Bounds on the pair-binding energy of an 11-site piece of the triangular lattice in the attractive Hubbard model

The sites, with one orbital each, lie on a triangular grid:

 1   2
   3   4   5
 6       7   8   9
              10  11

The 16 nearest-neighbour bonds are 1–2–3–4–5, 7–8–9–10–11, 1–3, 2–4, 3–6, 4–7, 5–7, 5–8, 8–10 and 9–11. The Hamiltonian is H = −t Σ hᵢⱼ + U Σ nᵢ↑nᵢ↓, where hᵢⱼ = Σσ (c†ᵢσ cⱼσ + h.c.) hops along a bond. Here t = 1 and U = −2, so energies are in units of t.

E(N) is the lowest energy of this finite lattice model with N electrons and any spin. We bound Δ = E(10) + E(8) − 2E(9).

Bounds are rounded outwards (lower ones down, upper ones up). Differences and percentages come from the printed numbers.

The one-electron levels are −3.1878, −2.6241, −1.7431, −0.3237, 0, 0.7071, 1 (twice), 1.3115, 1.6664 and 2.1937, so nine free electrons leave an open shell, with one in the orbital at 0. Site by site, the frontier orbital is (0.50, 0, 0, −0.50, 0, 0, 0, 0.50, 0, 0, −0.50) at 0.

energy | N = 8 | N = 9 | N = 10 | second difference
free electrons | −15.7574 | −15.7574 | −15.7574 | 0.0000
least interaction energy | −8 | −8 | −10 | −2
best determinant found (upper bounds) | −19.188 | −19.764 | −20.883 | −0.543
Lanczos vector (upper bounds) | −19.590 | −20.203 | −21.375 | −0.559

The Lanczos vectors have spins 0, 1/2 and 0. To prove Δ < 0, a lower bound on E(9) must exceed the mean of its neighbours' upper bounds, −20.4825. For each N we minimize ⟨H⟩ over moments for which ⟨A†B⟩ is a positive semidefinite matrix and ⟨A†(Σnᵢ − N)⟩ = 0, averaging over the four permutations of the sites that preserve H, and verify the dual solution in interval arithmetic. For N = 9 every multiplet has a member with total Sᶻ = ½, so that is fixed too. Rung 0 draws A and B from 1, cᵢσ, nᵢ, nᵢ↑nᵢ↓, cᵢ↑cᵢ↓ and the spins Sᵢ, and each later rung adds a family, all together with adjoints, spin-rotated images and i ↔ j.

rung | added | most moments | seconds | E(8) ≥ | E(9) ≥ | E(10) ≥ | Δ ≥ | Δ ≤
0 | – | 515 | 0.3 | −23.758 | −23.758 | −25.758 | −9.110 | 6.551
1 | nᵢ↓cᵢ↑ on the 11 sites | 739 | 0.4 | −19.943 | −20.656 | −21.825 | −1.362 | 0.347
2 | c†ⱼ↓cᵢ↑cᵢ↓ on the 16 bonds | 1809 | 3.3 | −19.863 | −20.506 | −21.745 | −1.202 | 0.047
3 | nᵢcⱼ↑ on the 16 bonds | 3439 | 18 | −19.665 | −20.339 | −21.513 | −0.772 | −0.287

Rung 3 is the first to prove Δ < 0, so no chemical potential makes N = 9 the ground state. Moving one electron between two separate copies that hold 9 each lowers their total energy by 0.287 to 0.772. The last brackets on the three energies are 0.075, 0.136 and 0.138 wide, which makes that on Δ 0.485 wide, or 87% of the trial states' |Δ|.

Rung 2 gives these bounds when it is told less about the sector. With only the mean number fixed, it admits an equal mixture of 8 and 10 electrons, so no list of operators could prove Δ < 0.

rung 2 with | E(8) ≥ | E(9) ≥ | E(10) ≥ | Δ ≥ | Δ ≤
no condition on Sᶻ | −19.863 | −20.898 | −21.745 | −1.202 | 0.831
only ⟨Σnᵢ⟩ = N | −19.865 | −20.899 | −21.746 | −1.205 | 0.833

These are some of the last rung's uncertified moments, with the symmetry-averaged trial states' in brackets.

moment | N = 8 | N = 9 | N = 10
⟨n₁⟩ | 0.544 (0.525) | 0.852 (0.860) | 1.140 (1.151)
⟨n₂⟩ | 0.765 (0.797) | 0.721 (0.728) | 0.719 (0.697)
⟨n₃⟩ | 0.751 (0.739) | 0.750 (0.722) | 0.721 (0.708)
⟨n₄⟩ | 0.615 (0.566) | 0.887 (0.875) | 1.103 (1.150)
⟨n₅⟩ | 0.654 (0.668) | 0.627 (0.626) | 0.628 (0.608)
⟨n₆⟩ | 1.608 (1.703) | 1.615 (1.703) | 1.688 (1.700)
⟨n₈⟩ | 0.610 (0.562) | 0.887 (0.863) | 1.097 (1.132)
Σ⟨nᵢ↑nᵢ↓⟩ | 2.234 (2.179) | 2.605 (2.501) | 3.226 (3.140)

Around other electron numbers, rung 2 gives:

N | E(N) ≥ | E(N) ≤ | Δ ≥ | trial Δ | Δ ≤
5 | −14.920 | −14.798 | – | – | –
6 | −17.344 | −17.251 | 1.441 | 1.804 | 1.990
7 | −18.141 | −17.900 | −1.407 | −1.041 | −0.559
8 | −19.863 | −19.590 | 0.533 | 1.077 | 1.623
9 | −20.506 | −20.203 | −1.202 | −0.559 | 0.047
10 | −21.745 | −21.375 | 0.279 | 0.971 | 1.711
11 | −21.965 | −21.576 | −1.338 | −0.497 | 0.281
12 | −22.745 | −22.274 | −0.149 | 0.962 | 1.904
13 | −22.732 | −22.010 | – | – | –